C–D stretches of fluoromethyl thiocyanate, deuterated, with 4 quanta

In fluoromethyl thiocyanate (SMILES N#CSCF), with the dihedral F–C–S–C near 180°, take 2 C–D bonds that share their C atom (with D in place of H), and no other motion. With Δrᵢ a bond's extension and Morse parameters a = 1.96 Å⁻¹, let xᵢ = aᵢΔrᵢ ∈ ℝ, pᵢ = −i∂/∂xᵢ and yᵢ = 1 − exp(−xᵢ). Masses, angles and B3LYP/def2-SVP force constants, rounded, give in cm⁻¹

H = 37.6(p₁² + p₂²) − 3.93p₁p₂ + 34800(y₁² + y₂²) + 340y₁y₂.

With eigenvalues E₀ ≤ E₁ ≤ … counted by multiplicity, enclose the cluster E₁₀ to E₁₄, in which the bonds share 4 quanta. All claims are about this model, not about experiment.

Bounds, including derived ones and the highest Ritz value, are rounded outwards (lower ones down, upper ones up), and the fraction paid for each cross term is rounded up. Percentages come from the printed numbers.

Uncoupled, the Morse levels are 2287.776(v + ½) − 37.6(v + ½)². In products of those states the cluster's diagonal energies are 10668.9 for |40⟩, |04⟩; 10895.6 for |31⟩, |13⟩; 10971.2 for |22⟩. Moving one quantum gives elements such as ⟨40|H|31⟩ = −94.9 and ⟨31|H|22⟩ = −116.5; for harmonic bonds 1 and 2 with a single quantum it would be −1.965·30.42 + 170/30.42 = −54.2, where 30.42 is √(34800/37.6). The eigenvalues of this block are the usual local-mode estimate, and are not bounds.

To count levels, pay for each cross term out of its two squares (2|ab| ≤ a² + b²). That leaves 0.947 of the pᵢ² terms and 0.995 of the yᵢ² terms, so H is at least a sum of Morse oscillators with levels 2220.752(v + ½) − 35.6072(v + ½)². It gives E₁₀ ≥ 10373.8, which is 242 too low. But it has just 15 states with at most 4 quanta, and the lowest of the others, |05⟩, proves E₁₅ ≥ 12238.4.

That is 1128 above the highest Ritz value in those 15 products, 11110.51, so Temple's inequality, with that Ritz vector's variance, gives E₁₄ ≥ 11084.83. For the other levels it would divide by spacings inside the cluster. Lehmann's method needs only the outer gap: if (H − λ)(H − 12238.4) is negative on a j-dimensional space, then E_(15−j) > λ. The table gives the distance between Lehmann's and Ritz's bounds before rounding (but with their floating-point margins), for three levels and for the widest in the cluster, which is also given relative to the cluster's spread of 488.

quanta in the basis | functions | E₀ | E₁₀ | E₁₄ | widest | widest/spread | time
≤ 4 | 15 | 0.00010 | 13 | 26 | 26 | 5.3% | 20 ms
≤ 6 | 28 | 1.7×10⁻⁶ | 2.6 | 1.1 | 3.5 | 0.72% | 20 ms
≤ 8 | 45 | 3.4×10⁻⁷ | 0.028 | 0.034 | 0.042 | 0.0086% | 30 ms
≤ 10 | 66 | 3.9×10⁻⁷ | 0.00080 | 0.00095 | 0.0013 | 0.00027% | 40 ms

The best enclosures are 2268.15348 ≤ E₀ ≤ 2268.15349 and the following. The last column is the Ritz state's weight on products with all quanta in one bond, uncertified.

level | enclosure | block's eigenvalue | which is | weight
E₁₀ | [10615.3419, 10615.3428] | 10619.54 | too high | 0.76
E₁₁ | [10630.7601, 10630.7612] | 10635.07 | too high | 0.88
E₁₂ | [10798.6874, 10798.6888] | 10803.65 | too high | 0.23
E₁₃ | [10929.6002, 10929.6016] | 10934.34 | too high | 0.11
E₁₄ | [11103.3605, 11103.3615] | 11107.61 | too high | 0.02

The same calculation encloses the lower clusters. The lowest 2 levels of a cluster span [103.15, 103.16] with 1 quantum, [72.344, 72.345] with 2, [40.431, 40.432] with 3 and [15.417, 15.420] with 4. So for these C–D bonds the span provably shrinks from 1 to 4 quanta.

Gaps and ratios use the printed bounds unless stated. Intermediate decimals and uncertified values are each rounded from full precision.